Magnetization curves of an Ising model on the close-packed bilayer, with J₁, J₁′, J₂ and J₃′

The infinite close-packed bilayer consists of the integer points (x, y, z) with z = 0 or 1 and x − y ≡ z mod 3, with metric R² = x² + xy + y² + 2z². Each site has a spin σ = ±1, and H = Σ J σᵢσⱼ, counting each pair once, with couplings labelled by symmetry class.

class | R² | example | pairs per site
1 | 3 | (0,0,0) to (1,1,0), Δz = 0 | 3
1′ | 3 | (0,0,0) to (1,0,1), Δz = ±1 | 3/2
2 | 6 | (0,0,0) to (0,2,1) | 3/2
3′ | 9 | (0,0,0) to (2,1,1), Δz = ±1 | 3

Bound the least energy per site E₀ at each magnetization M from 0 to 1/2, for (J₁, J₁′, J₂, J₃′) = (3, 1, 2, 1).

With spatial averages M = ⟨σ⟩ and C = ⟨σᵢσⱼ⟩, the energy per site is E = 3J₁C₁ + (3/2)J₁′C₁′ + (3/2)J₂C₂ + 3J₃′C₃′. An inequality that holds in every state of a small cluster can be averaged over all the cluster's symmetry images. That makes it a linear constraint on these moments in any configuration, periodic or not. Below, a, b, c, … are the values on a cluster's sites, in order, and brackets give the classes of their pairs. Coexisting domains of two structures attain the chord between their points (M, E). Kanamori's method proves a chord to be E₀ by writing E minus the chord as a sum of nonnegative terms.

For (3, 1, 2, 1), E = 9C₁ + (3/2)C₁′ + 3C₂ + 3C₃′. A search of periodic cells suggests these structures, with moments (M, C₁, C₁′, C₂, C₃′):
I: σ = −1 only where x + y + z ≡ 0 mod 2 (4-site cell); (0, −1/3, 1/3, −1, 1/3); E = −9/2
II: σ = −1 only where x + y + 4z ≡ 0, 2, 5 mod 8 (16-site cell); (1/4, −1/3, 1/6, −1/6, 0); E = −13/4
III: σ = −1 only where y ≡ 0 mod 3 (6-site cell); (1/3, −1/3, 1/9, 1/9, 1/9); E = −13/6
IV: σ = −1 only where x + y + 4z ≡ 0, 3 mod 8 (16-site cell); (1/2, 0, 1/3, 0, 1/6); E = 1

On the equilateral triangle a (0,0,0), b (1,1,0), c (−1,2,0) [all pairs in class 1], ⟨(a+b+c)²⟩ = 3 + 6C₁ ≥ 1, as the sum is odd, so L₁ = 1 + 3C₁ ≥ 0.
On the 10-site cluster a (2,−1,0), b (0,0,0), c (3,0,0), d (1,1,0), e (−1,2,0), f (2,2,0), g (0,3,0), k (1,0,1), l (2,1,1), m (0,2,1), add these lines, whose means follow the arrows:
  −(a + b + c + d + e + f + g + k + l + m) → −10M
  ab + ac + ad + bd + be + cd + cf + de + df + dg + eg + fg + kl + km + lm → 15C₁
  dk + dl + dm → 3C₁′
  al + bm + ck + ek + fm + gl → 6C₂
  am + bl + cm + el + fk + gk → 6C₃′
Over 2¹⁰ states the least sum is −8, so L₂ = 8 − 10M + 15C₁ + 3C₁′ + 6C₂ + 6C₃′ ≥ 0.
Chord I–II is exact, as E − (5M − 9/2) = (1/2)L₁ + (1/2)L₂ ≥ 0.
On the tetrahedron a (0,0,0), b (1,0,1), c (2,1,1), d (0,2,1) [bc, bd, cd in class 1; ab in 1′; ad in 2; ac in 3′], ⟨(a+b+c+d−1)²⟩ = 5 − 8M + 6C₁ + 2C₁′ + 2C₂ + 2C₃′ ≥ 1, so L₃ = 2 − 4M + 3C₁ + C₁′ + C₂ + C₃′ ≥ 0.
On the octahedron a (2,−1,0), b (0,0,0), c (1,1,0), d (1,0,1), e (2,1,1), f (0,2,1), add:
  −(c + d) − 2(a + b + e + f) → −10M
  ab + ac + bc + de + df + ef → 6C₁
  −cd → −C₁′
  ae + bf → 2C₂
  af + be → 2C₃′
Over 2⁶ states the least sum is −5, so L₄ = 5 − 10M + 6C₁ − C₁′ + 2C₂ + 2C₃′ ≥ 0.
Chord II–III is exact, as E − (13M − 13/2) = 2L₃ + (1/2)L₄ ≥ 0.
On (0,0,0), (1,1,0) [in class 1], L₅ = ⟨(1−a)(1−b)⟩ = 1 − 2M + C₁ ≥ 0.
On a (2,−1,0), b (0,0,0), c (1,1,0), d (2,1,1), e (0,2,1) [ab, ac, bc, de in 1; cd, ce in 1′; ad, be in 2; ae, bd in 3′], ⟨(a+b+c+d+e−2)²⟩ = 9 − 20M + 8C₁ + 4C₁′ + 4C₂ + 4C₃′ ≥ 1, so L₆ = 2 − 5M + 2C₁ + C₁′ + C₂ + C₃′ ≥ 0.
Chord III–IV is exact, as E − (19M − 17/2) = (1/2)L₄ + 2L₅ + 2L₆ ≥ 0.

So in a field, with energy E − hM, M = 0 for 0 < h < 5, M = 1/4 for 5 < h < 13 and M = 1/3 for 13 < h < 19. A linear program at fixed M also bounds E₀, starting from the range that the one-site moment leaves each term alone (Fréchet's inequalities). The table gives its bound at the M of I, II, III and IV as larger clusters are admitted, and the worst gap there, relative to the 9/2 by which I beats a random arrangement with the same M, which has E = 0.

M | 0 | 1/4 | 1/3 | 1/2 | gap
each term alone (Fréchet) | −33/2 | −33/4 | −11/2 | 0 | 267%
plus L on ≤ 3 sites | −21/2 | −27/4 | −11/2 | 0 | 133%
plus L on ≤ 4 sites | −15/2 | −9/2 | −7/2 | 0 | 67%
plus L on ≤ 5 sites | −15/2 | −9/2 | −7/2 | 3/4 | 67%
plus L on ≤ 6 sites | −13/2 | −13/4 | −13/6 | 1 | 44%
plus L on ≤ 10 sites | −9/2 | −13/4 | −13/6 | 1 | 0

The searches whose results were kept took 0.6 s, with candidate clusters and inequalities already listed.